Closed-form bounds for a benzenoid C₂₈H₁₆ hydrocarbon of seven rings in the Hubbard model

The molecule is C₂₈H₁₆, with the SMILES c1ccc2c(c1)ccc1cc3c4ccccc4c4cccc5ccc(c12)c3c54. Its 28 carbons, numbered in that order, have one π orbital each, and the 34 bonds are 1–2–3–4–5–6, 7–8–…–26, 27–28, 1–6, 4–26, 5–7, 9–26, 11–27, 12–17, 18–28, 22–28 and 25–27. The Hamiltonian is H = −t Σ hᵢⱼ + U Σ nᵢ↑nᵢ↓, where hᵢⱼ = Σσ (c†ᵢσ cⱼσ + h.c.) hops along a bond. Here t = 1 and U = 8, so energies are in units of t.

We bracket E₀, the lowest energy of this finite lattice model with 28 π electrons, from the bond graph and its spectrum. Working figures are rounded, while bounds come from interval arithmetic.

Bounds are rounded outwards (lower ones down, upper ones up), and working figures to the nearest. Gaps and percentages come from the printed bounds, and a percentage after “at least” is rounded down.

The graph is bipartite, with the 14 atoms 1, 3, 5, 8, 10, 12, 14, 16, 18, 20, 22, 24, 26 and 27 on one sublattice and 14 on the other, so by Lieb's theorem the ground state has spin 0. Its adjacency matrix A has no zero eigenvalues, and the eigenvalues are ±x, where y = x² solves y¹⁴ − 34y¹³ + 509y¹² − … + 784 = 0. So x = 2.63754, 2.36814, 2.09326, 1.97200, 1.64443, 1.53835, 1.41421, 1.30287, 1.10507, 1 (twice), 0.78346, 0.60097 and 0.44779. Dropping the repulsion gives E₀ ≥ −2Σx ≥ −39.817.

Langer and Mattis's bound splits H − 56 by spin, into two copies of Tσ + 2Σsᵢ(nᵢσ − ½), where Tσ is one spin's hopping and sᵢ = 2nᵢ,−σ − 1 = ±1 is conserved. With s the diagonal matrix of those signs, each is at least −½tr√(A² + 4 − 2(As + sA)). Changing sign on one sublattice reverses only the last term, so by concavity it can be dropped:
E₀ ≥ 56 − tr√(A² + 4) ≈ 56 − 2(3.3101 + 3.0997 + 2.8951 + 2.8087 + 2.5892 + 2.5232 + 2.4495 + 2.3869 + 2.2850 + 2×2.2361 + 2.1480 + 2.0883 + 2.0495) = −14.2108, and the certified bound is E₀ ≥ −14.211.

Counting closed walks avoids the eigenvalues. From tr A² = 68, Jensen's inequality gives E₀ ≥ 56 − 28√(17/7 + 4) ≥ −14.993. The graph has 34 bonds, 52 two-bond paths, 82 three-bond paths, 12 three-armed stars and seven 6-cycles, so tr A⁴ = 2×34 + 4×52 = 276 and tr A⁶ = 2×34 + 12×52 + 6×82 + 12×12 + 12×7 = 1412. The Gauss rule with these moments of y = x² has nodes at the roots of 97y² − 649y + 620, 1.1545 and 5.5362, with weights 19.8586 and 8.1414. It can only overestimate √(y + 4), whose fourth derivative is negative, so E₀ ≥ −14.228, which recovers 98% of the 0.782 that Jensen lost.

For upper bounds, let the two spins fill the negative levels of −A with opposite staggered potentials ±Δ. At Δ = 3.7, with ω = √(x² + Δ²), each eigenvalue ±x contributes −x²/ω to the hopping energy and Δ/ω to the total staggered moment.

x | eigenvalues | ω | x²/ω | Δ/ω
2.63754 | 2 | 4.54385 | 1.53100 | 0.81429
2.36814 | 2 | 4.39296 | 1.27661 | 0.84226
2.09326 | 2 | 4.25109 | 1.03073 | 0.87037
1.97200 | 2 | 4.19271 | 0.92751 | 0.88248
1.64443 | 2 | 4.04897 | 0.66786 | 0.91381
1.53835 | 2 | 4.00706 | 0.59059 | 0.92337
1.41421 | 2 | 3.96106 | 0.50491 | 0.93409
1.30287 | 2 | 3.92269 | 0.43273 | 0.94323
1.10507 | 2 | 3.86150 | 0.31624 | 0.95818
1.00000 | 4 | 3.83275 | 0.26091 | 0.96536
0.78346 | 2 | 3.78204 | 0.16230 | 0.97831
0.60097 | 2 | 3.74849 | 0.09635 | 0.98706
0.44779 | 2 | 3.72700 | 0.05380 | 0.99276

The hopping energy is −16.22490, and the moment per atom is m = 0.926495. Each atom's double occupancy is (1 − mᵢ²)/4, and uneven moments only lower the total, so this spin-density wave's repulsion is at most 56(1 − m²) ≈ 7.92999, and E₀ ≤ −8.294. A self-consistent unrestricted determinant reaches −8.305, with |n↑ − n↓| = 0.94 (1, 2, 3, 6, 7, 8, 10, 13, 14, 15, 16, 19, 20, 21, 23, 24) and 0.91 (4, 5, 9, 11, 12, 17, 18, 22, 25, 26, 27, 28) on the atoms in brackets.

A product of singlets puts the six-electron ground state on the hexagons {1, 2, 3, 4, 5, 6}, {9, 10, 11, 25, 26, 27}, {12, 13, 14, 15, 16, 17} and {18, 19, 20, 21, 22, 28} (at most −2.0481 each) and the two-electron one on 7–8 and 23–24 (4 − √20 = −0.4721 each). The other eight bonds average to zero, so E₀ ≤ −9.136.

With the product of singlets, −14.211 ≤ E₀ ≤ −9.136, a gap of 56% of that state's binding energy from separate atoms. A matrix-product state of bond dimension 200 reaches −10.594, so at least 28% of that gap is on the upper side. Redoing the closed-form constructions at other U, with Δ retuned (to 0, the free determinant, for U ≤ 2), gives:

U | E₀ ≥ | ≤ spin-density wave | ≤ product of singlets | gap to the best of these
0.5 | −36.512 | −36.316 | −32.631 | 0.54%
1 | −33.584 | −32.816 | −29.527 | 2.3%
2 | −28.710 | −25.816 | −24.109 | 11%
4 | −21.816 | −15.565 | −16.331 | 34%
16 | −8.032 | −4.223 | −4.733 | 70%